Effective mass along ∇y from the ground state's density, in an orthorhombic lattice with space group Pmn2₁

In the infinite continuum, H = −∇² + (∇²√ρ)/√ρ has ground state √ρ, where

ρ = 1 − 0.35 C₁ − 0.5 C₂ + 0.25 C₃ + 0.15 C₄
C₁ = cos x cos z
C₂ = cos x sin z
C₃ = cos y
C₄ = sin y sin z

The coordinates are the phases of the reciprocal basis vectors, in which ∇² = ∂x² + 1.5∂y² + 0.5∂z². For small k along ∇y the lowest band is φ|k|². Bound φ = m/m*, which is also a mean-field condensate's superfluid fraction at this density.

Bounds are rounded outwards (lower ones down, upper ones up). Percentages come from the printed numbers.

For periodic u, the state √ρ exp(iκ(y + u)) has energy κ²J, where J = ⟨ρ|∇(y + u)|²⟩ is a mean over the cell. The best u is exact to order κ², so φ = min J/1.5. Subdividing the cell proves 0.1 ≤ ρ ≤ 1.9, so φ ≥ 0.1. By Cauchy–Schwarz, any conserved current also gives a lower bound. A uniform one gives φ ≥ 1/⟨1/ρ⟩ ≥ 0.81, and straight streamlines (Leggett) the mean of each line's harmonic mean, φ ≥ 0.95. At fixed y, ρ averages to 1 + 0.25 cos y, so the best u(y) gives the harmonic mean of that, φ ≤ 0.969.

Any u has a residual r = ∇·ρ∇(y + u), and correcting it would lower J by exactly ⟨r (−∇·ρ∇)⁻¹ r⟩. Replacing ρ there by its extremes puts the minimum between J − R/0.1 and J − R/1.9, where R = ⟨r (−∇²)⁻¹ r⟩. These eleven waves are needed, with −∇²f = tf:

wave | t | mean square
f₁ = sin y | 1.5 | 1/2
f₂ = cos y sin z | 2 | 1/4
f₃ = sin z | 0.5 | 1/2
f₄ = cos x cos y | 2.5 | 1/4
f₅ = cos x sin y sin z | 3 | 1/8
f₆ = cos x sin y cos z | 3 | 1/8
f₇ = cos x cos y cos 2z | 4.5 | 1/8
f₈ = cos x cos y sin 2z | 4.5 | 1/8
f₉ = sin 2y | 6 | 1/2
f₁₀ = cos 2y sin z | 6.5 | 1/4
f₁₁ = sin 2y cos 2z | 8 | 1/4

∇y·∇C₁ = 0, ∇y·∇C₂ = 0, ∇y·∇C₃ = −1.5 f₁ and ∇y·∇C₄ = 1.5 f₂. So u = 0 has r = −0.375 f₁ + 0.225 f₂ and R = 0.375²×(1/2)/1.5 + 0.225²×(1/4)/2 ≈ 0.05320, giving 0.645 ≤ φ ≤ 0.982, which gains nothing from below. Next vary u in f₁ and f₂.

−∇·(C₁∇f₁) = (3/2) f₆
−∇·(C₂∇f₁) = (3/2) f₅
−∇·(C₃∇f₁) = (3/2) f₉
−∇·(C₄∇f₁) = −(3/2) f₁₀
−∇·(C₁∇f₂) = (5/4) f₈
−∇·(C₂∇f₂) = (3/4) f₄ − (5/4) f₇
−∇·(C₃∇f₂) = (1/4) f₃ + (7/4) f₁₀
−∇·(C₄∇f₂) = (3/4) f₉ − f₁₁

With coefficients c₁ and c₂, J = 1.5 + 0.375 c₁ − 0.1125 c₂ + 0.75 c₁² + 0.5 c₂². Near its minimum, u = −0.25 f₁ + 0.11 f₂ has J ≈ 1.4468 and
r = 0.005 f₂ − 0.006875 f₃ + 0.04125 f₄ − 0.1875 f₅ − 0.13125 f₆ − 0.06875 f₇ + 0.048125 f₈ + 0.081375 f₉ − 0.104375 f₁₀ + 0.0165 f₁₁.
Then R ≈ 0.00358 (its largest parts being 41% from f₅, 20% from f₆ and 15% from f₉), so 0.940 ≤ φ ≤ 0.964. The best u has the symmetry of ∇y·∇ρ, and all such waves up to a cutoff give:

symmetrized waves in u | J/1.5 ≤ | φ ≥ | φ ≤ | width/(1 − φ) | time
6 with t ≤ 2 | 0.965 | 0.940 | 0.964 | 62% | 55 ms
19 with t ≤ 4.5 | 0.9627 | 0.9538 | 0.9622 | 22% | 7 ms
43 with t ≤ 9 | 0.96154 | 0.96073 | 0.96150 | 2.0% | 6 ms
98 with t ≤ 16.5 | 0.96143 | 0.96129 | 0.96142 | 0.34% | 19 ms
219 with t ≤ 28.5 | 0.961402 | 0.961385 | 0.961401 | 0.041% | 35 ms
498 with t ≤ 51 | 0.96139811 | 0.96139714 | 0.96139806 | 0.0024% | 89 ms

So 1.04015188 ≤ m*/m ≤ 1.04015288. Second order in ρ − 1 gives 1 − 0.05320/1.5, which is provably too high, by about 8.1% of 1 − φ. Along ∇x, φ lies in [0.9319, 0.9320], so that direction is heavier. Along ∇z, φ lies in [0.9650, 0.9651], so that direction is lighter.

Changing the modulation gives:

ρ | second order | certified φ
1 − 0.175 C₁ − 0.25 C₂ + 0.125 C₃ + 0.075 C₄ | 0.9911 | [0.9909, 0.9910]
1 − 0.5 C₂ + 0.25 C₃ + 0.15 C₄ | 0.9645 | [0.9622, 0.9623]
1 − 0.35 C₁ + 0.25 C₃ + 0.15 C₄ | 0.9645 | [0.9631, 0.9632]
1 − 0.35 C₁ − 0.5 C₂ + 0.15 C₄ | 0.9958 | [0.9954, 0.9955]
1 − 0.35 C₁ − 0.5 C₂ + 0.25 C₃ | 0.9688 | [0.9662, 0.9663]